A one-dimensional cluster A₂B with contact forces

The real line holds two bosons A of mass 5 and one particle B of mass 1. H = Σpᵢ²/2mᵢ + Σgᵢⱼδ(xᵢ − xⱼ) over three pairs (ħ = 1), where g(AA) = −2 and g(AB) = −1. Is A₂B stable, and where is the bottom E of its spectrum?

Decimal bounds, including those on the margin of stability, are rounded outwards (lower ones down, upper ones up). Percentages come from the printed bounds.

A pair of reduced mass μ has the cusp exp(−κ|x|), with κ = −μg: κ(AA) = 2 × 5/2 = 5 and κ(AB) = 1 × 5/6 = 5/6. So A₂ is bound at −½ × 5 × 2 = −5 and AB is bound at −½ × 5/6 × 1 = −5/12.

Hall–Post: the internal kinetic energy is the sum of the pairs' relative ones with weights (mᵢ + mⱼ)/11, and each weight divides that pair's energy. That gives E ≥ −5/(10/11) − 2 × (5/12)/(6/11) = −253/36 ≥ −7.02778.

Barta: E is at least the least Hψ/ψ of any positive ψ. The product ψ of the three cusps cancels every δ, and decays in each gap at the rate a = Σκ of the pairs spanning it. With vᵢ = −∂ᵢ ln ψ/mᵢ, the two orderings up to reflection have
ordering | a | v | Hψ/ψ = −Σ½mv² | probability
AAB | 35/6, 5/3 | −7/6, 5/6, 5/3 | −245/72 − 125/72 − 25/18 = −235/36 | 7/8
ABA | 35/6, 35/6 | −7/6, 0, 7/6 | −245/72 − 245/72 = −245/36 | 1/8
The least value, in ABA, proves E ≥ −245/36 ≥ −6.80556. The probabilities go as 1/Πa, halved for ABA with no separate mirror image, and averaging gives E ≤ −105/16 = −6.56250.

The v need not be a gradient. Squaring ∂ᵢ + mᵢvᵢ proves E ≥ −max Σ½mv² whenever the separation speeds of two neighbours, before and after their exchange, add up to at least −2g: 4 for AA and 2 for AB. The optimum rounds to this, with v reversed and negated in mirror images.
ordering | v | Σ½mv²
AAB | −1.17, 0.83, 1.68 | 6.5557
ABA | −1.15, 0, 1.15 | 6.6125
In AAB, for instance, AA has 2 × 2 = 4 and AB has 0.85 + 1.15 = 2 with ABA. Hence E ≥ −6.6125.

For an upper bound, let the rate in a gap depend freely on the two groups that it separates: a = 5.8 for A–AB and 1.7 for B–A₂.
ordering | probability | v | Σ½mv² | contacts Σga
AAB | 0.8722 | −1.16, 0.82, 1.7 | 6.490 | −11.6 − 1.7 = −13.3
ABA | 0.1278 | −1.16, 0, 1.16 | 6.728 | −5.8 − 5.8 = −11.6
The unrounded entries give E ≤ −6.56228, and sums of 3, 8 and 24 such functions, with identical particles told apart and then symmetrized, give −6.56270, −6.56274 and −6.56274 (0.53 s).

Against E ≤ −6.56274, relative gaps are 7.1% for Hall–Post, 3.7% for Barta and 0.0034% for the unrounded v, whose bound is −6.56296 (7 ms). Uncertified, the optimum's multipliers (and the trial state) give probability 0.872 (0.873) to AAB and 0.128 (0.127) to ABA, while ⟨δ⟩ is 5.09 (5.09) for AA and 1.47 (1.47) for AB.

Thresholds are −5 for B + A₂ and −5/12 for A + AB. So A₂B is stable, by at least 1.56274 and at most 1.56296, against B + A₂.